Certifying the spin gap of a C₉H₉ radical with one square in the Pariser–Parr–Pople model

The molecule is C₉H₉, with the SMILES [CH2]C(=CC=C)C1=CC=C1. Its nine carbons, numbered in that order, have one π orbital each, and the nine bonds are 1–2–3–4–5, 6–7–8–9, 2–6 and 6–9. The Hamiltonian is H = −t Σ hᵢⱼ + U Σ nᵢ↑nᵢ↓ + Σ Vᵢⱼ(nᵢ − 1)(nⱼ − 1), where hᵢⱼ = Σσ (c†ᵢσ cⱼσ + h.c.) hops along a bond. Here t = 2.4 eV and U = 11.26 eV. The geometry is idealized as flat, with bonds of 1.4 Å, regular rings, radial bonds from the rings and 120° angles in the chains; 6–2–3–4, 1–2–6–7 and 2–3–4–5 are trans. The last sum has each pair of atoms once. At r Å apart, Vᵢⱼ is Ohno's form U/√(1 + (Ur/14.4)²) rounded to 0.01 eV, which at the shortest distances gives 7.59 eV at 1.40 Å, 6.11 eV at 1.98 Å and 5.25 eV at 2.425 Å.

For nine π electrons in this finite lattice model, E(S) is the lowest energy with total spin S. Which spin lies lowest, and by how much?

Bounds are rounded outwards (lower ones down, upper ones up). Gaps and percentages come from the rounded numbers.

The Hückel levels are ±5.428, ±3.977, ±2.562 and 0 (three times) eV, so nine free electrons leave an open shell, with three in the three orbitals at 0 eV. That level is spanned by |1⟩ − |3⟩ + |5⟩, |1⟩ − |6⟩ + |8⟩ and |7⟩ − |9⟩. Atoms 1, 3, 5, 6 and 8 form one sublattice, against four in the other, so Ovchinnikov's rule suggests S = 1/2. The table has the first four of the five possible spins.

S | multiplets | free electrons | E(S) ≤ (numerical eigenvector)
1/2 | 8,820 | −23.93 | −17.317
3/2 | 5,760 | −23.93 | −17.041
5/2 | 1,215 | −18.81 | −13.204
7/2 | 80 | −10.86 | −7.599

The trial states suggest Δ = E(3/2) − E(1/2) ≈ 0.276 eV, but a positive lower bound on Δ needs a lower bound on E(3/2) above −17.317 eV. We minimize ⟨H⟩ over moments for which ⟨A†B⟩ is a positive semidefinite matrix, and verify the dual solution in interval arithmetic. The sector enters as ⟨A†Z⟩ = 0 for Z = Σnᵢ − 9 and the total Sᶻ − S and S⁺, which annihilate a multiplet's top state. Moments are averaged over particle–hole conjugation. Rung 0 draws A and B from 1, cᵢσ, nᵢ, nᵢ↑nᵢ↓, cᵢ↑cᵢ↓ and the spins Sᵢ, and each later rung adds a family, all together with adjoints, spin-rotated images and i ↔ j.

rung | added | moments | seconds | E(1/2) ≥ | E(3/2) ≥ | Δ ≥ | Δ ≤
0 | – | 306 and 306 | 0.3 | −23.933 | −23.933 | −6.616 | 6.892
1 | nᵢ↓cᵢ↑ on the 9 atoms | 414 and 414 | 0.4 | −20.787 | −20.057 | −2.740 | 3.746
2 | c†c and cc on all 36 pairs (the D, Q and G conditions) | 2808 and 2808 | 51 | −17.525 | −17.131 | 0.186 | 0.484
3 | Sᶻᵢcⱼ↑ + S⁻ᵢcⱼ↓ on the 9 bonds | 3067 and 3067 | 55 | −17.506 | −17.130 | 0.187 | 0.465
4 | nᵢcⱼ↑ on the 9 bonds | 3546 and 3546 | 74 | −17.468 | −17.125 | 0.192 | 0.427
5 | c†ⱼ↓cᵢ↑cᵢ↓ on the 9 bonds | 4223 and 4223 | 83 | −17.452 | −17.121 | 0.196 | 0.411

Rung 2 is the first to prove Δ > 0, and the last bracket is 78% as wide as the expected gap. For the other spins, rung 1 without the condition on S⁺ gives E(S) ≥ −16.121 eV for all S ≥ 5/2. So the ground state is a doublet, as the sublattice count suggested, and these bounds put every other spin at least 0.196 eV higher. The differences of each rung's two lower bounds, 0.730, 0.394, 0.376, 0.343 and 0.331 eV from rung 1 on, are only estimates. At rung 1, a rotation-invariant mixture with only ⟨S²⟩ ≥ 15/4 has 225 moments and gives E(3/2) ≥ −20.818 eV, a loss of 0.761 eV. Keeping Sᶻ = 3/2 but dropping the condition on S⁺ gives −20.057 eV, with no loss at these digits.

Some uncertified moments at rung 5, beside the trial states', are:

moment | S = 1/2, optimum | S = 1/2, trial | S = 3/2, optimum | S = 3/2, trial
⟨Sᶻ₁⟩ | 0.204 | 0.204 | 0.294 | 0.291
⟨Sᶻ₂⟩ | −0.061 | −0.061 | −0.085 | −0.086
⟨Sᶻ₃⟩ | 0.197 | 0.206 | 0.239 | 0.245
⟨Sᶻ₄⟩ | −0.062 | −0.063 | −0.071 | −0.076
⟨Sᶻ₅⟩ | 0.191 | 0.193 | 0.226 | 0.224
⟨Sᶻ₆⟩ | 0.091 | 0.100 | 0.213 | 0.218
⟨Sᶻ₇⟩ | −0.074 | −0.086 | 0.250 | 0.252
⟨Sᶻ₈⟩ | 0.086 | 0.093 | 0.183 | 0.181
⟨h₁₂⟩ | 1.296 | 1.320 | 1.269 | 1.288
⟨h₂₃⟩ | 0.963 | 0.954 | 0.954 | 0.948
⟨h₂₆⟩ | 0.858 | 0.840 | 0.891 | 0.881
⟨h₃₄⟩ | 1.098 | 1.086 | 1.095 | 1.089
⟨h₄₅⟩ | 1.460 | 1.481 | 1.463 | 1.479
⟨h₆₇⟩ | 0.843 | 0.840 | 0.824 | 0.821
⟨h₆₉⟩ | 0.853 | 0.850 | 0.825 | 0.822
⟨h₇₈⟩ | 1.009 | 1.013 | 1.044 | 1.052
electrons per orbital at −3.977 | 1.941 | 1.943 | 1.946 | 1.948
electrons per orbital at −2.562 | 1.892 | 1.893 | 1.894 | 1.900
electrons per orbital at 0.000 | 1.000 | 1.000 | 1.000 | 1.000
electrons per orbital at 2.562 | 0.108 | 0.107 | 0.106 | 0.100
electrons per orbital at 3.977 | 0.059 | 0.057 | 0.054 | 0.052

For the plain Hubbard model on the same graph, in units of t, the first rungs give these lower bounds on Δ.

model | E(1/2) ≤ | E(3/2) ≤ | difference | rung 1 | rung 2
Hubbard, U = 1t | −8.221 | −8.189 | 0.032 | −0.040 | 0.021
Hubbard, U = 2t | −6.804 | −6.700 | 0.104 | −0.145 | 0.056
Hubbard, U = 4t | −4.824 | −4.585 | 0.239 | −0.305 | 0.074